Certifying the spin gap of 1H-1,2,4-triazole in the Hubbard model

The molecule is C₂H₃N₃, with the SMILES c1nc[nH]n1. Its five heavy atoms, numbered in that order, have one π orbital each, and the five bonds are 1–2–3–4–5 and 1–5. The Hamiltonian is H = −t Σ hᵢⱼ + Σ εᵢnᵢ + U Σ nᵢ↑nᵢ↓, where hᵢⱼ = Σσ (c†ᵢσ cⱼσ + h.c.) hops along a bond. Here t = 1 and U = 3, so energies are in units of t. The site energy εᵢ is −0.5 on nitrogens 2 and 5, −3 on nitrogen 4, and 0 elsewhere.

For six π electrons in this finite lattice model, E(S) is the lowest energy with total spin S. Which spin lies lowest, and by how much?

Bounds are rounded outwards (lower ones down, upper ones up). Gaps and percentages come from the rounded numbers.

The Hückel levels are −3.669, −1.629, −0.896, 0.806 and 1.388, so six free electrons close a shell below a gap of 1.702. Atom by atom, the frontier orbitals are (0.36, −0.37, −0.51, −0.09, 0.69) at −0.896 and (0.37, 0.22, −0.66, 0.31, −0.52) at 0.806.

S | multiplets | free electrons | E(S) ≤ (numerical eigenvector)
0 | 50 | −12.39 | −7.283
1 | 45 | −10.69 | −6.246
2 | 5 | −7.67 | −4.669

The trial states suggest Δ = E(1) − E(0) ≈ 1.037, but a positive lower bound on Δ needs a lower bound on E(1) above −7.283. We minimize ⟨H⟩ over moments for which ⟨A†B⟩ is a positive semidefinite matrix, and verify the dual solution in interval arithmetic. The sector enters as ⟨A†Z⟩ = 0 for Z = Σnᵢ − 6 and the total Sᶻ − S and S⁺, which annihilate a multiplet's top state. Operators that lead to an impossible sector are set to annihilate the state. Rung 0 draws A and B from 1, cᵢσ, nᵢ, nᵢ↑nᵢ↓, cᵢ↑cᵢ↓ and the spins Sᵢ, and each later rung adds a family, all together with adjoints, spin-rotated images and i ↔ j.

rung | added | moments | seconds | E(0) ≥ | E(1) ≥ | Δ ≥ | Δ ≤
0 | – | 80 and 145 | 0.2 | −9.323 | −7.665 | −0.382 | 3.077
1 | nᵢ↓cᵢ↑ on the 5 atoms | 110 and 205 | 0.2 | −7.479 | −6.517 | 0.766 | 1.233
2 | Sᶻᵢcⱼ↑ + S⁻ᵢcⱼ↓ on the 5 bonds | 205 and 410 | 0.5 | −7.332 | −6.295 | 0.988 | 1.086
3 | Sᶻᵢcₖ↑ + S⁻ᵢcₖ↓ on the 5 pairs i, k two bonds apart | 320 and 715 | 1.4 | −7.307 | −6.274 | 1.009 | 1.061
4 | nᵢcⱼ↑ on the 5 bonds | 470 and 1040 | 3.7 | −7.299 | −6.259 | 1.024 | 1.053
5 | c†c and cc on all 10 pairs (the D, Q and G conditions) | 535 and 1230 | 6.4 | −7.294 | −6.247 | 1.036 | 1.048

Rung 1 is the first to prove Δ > 0, and the last bracket is 1.2% as wide as the expected gap. For the other spins, a certified diagonalization gives E(2) ≥ −4.670. So the ground state is a singlet, and these bounds put every other spin at least 1.036 higher. Here the sectors are small enough for verified Cholesky factorizations of H − E. With the numerical eigenvectors they give −7.2837 ≤ E(0) ≤ −7.2836 and −6.2468 ≤ E(1) ≤ −6.2467, so 1.0368 ≤ Δ ≤ 1.0370. The differences of each rung's two lower bounds, 0.962, 1.037, 1.033, 1.040 and 1.047 from rung 1 on, are only estimates. At rung 5, a rotation-invariant mixture with only ⟨S²⟩ ≥ 2 has 535 moments and gives E(1) ≥ −6.498, a loss of 0.251. Keeping Sᶻ = 1 but dropping the condition on S⁺ gives −6.247, with no loss at these digits.

Some uncertified moments at rung 5, beside the trial states', are:

moment | S = 0, optimum | S = 0, trial | S = 1, optimum | S = 1, trial
⟨Sᶻ₁⟩ | 0.000 | 0.000 | 0.111 | 0.111
⟨Sᶻ₂⟩ | 0.000 | 0.000 | 0.053 | 0.053
⟨Sᶻ₃⟩ | 0.000 | 0.000 | 0.376 | 0.376
⟨Sᶻ₄⟩ | 0.000 | 0.000 | 0.065 | 0.065
⟨Sᶻ₅⟩ | 0.000 | 0.000 | 0.395 | 0.395
⟨h₁₂⟩ | 1.011 | 1.004 | 1.329 | 1.329
⟨h₁₅⟩ | 1.383 | 1.389 | 0.545 | 0.545
⟨h₂₃⟩ | 1.375 | 1.383 | 0.689 | 0.689
⟨h₃₄⟩ | 0.852 | 0.848 | 0.446 | 0.446
⟨h₄₅⟩ | 0.785 | 0.781 | 0.503 | 0.503
electrons per orbital at −1.629 | 1.909 | 1.910 | 1.808 | 1.808
electrons per orbital at −0.896 | 1.834 | 1.836 | 1.059 | 1.059
electrons per orbital at 0.806 | 0.168 | 0.166 | 0.937 | 0.937
electrons per orbital at 1.388 | 0.113 | 0.111 | 0.205 | 0.205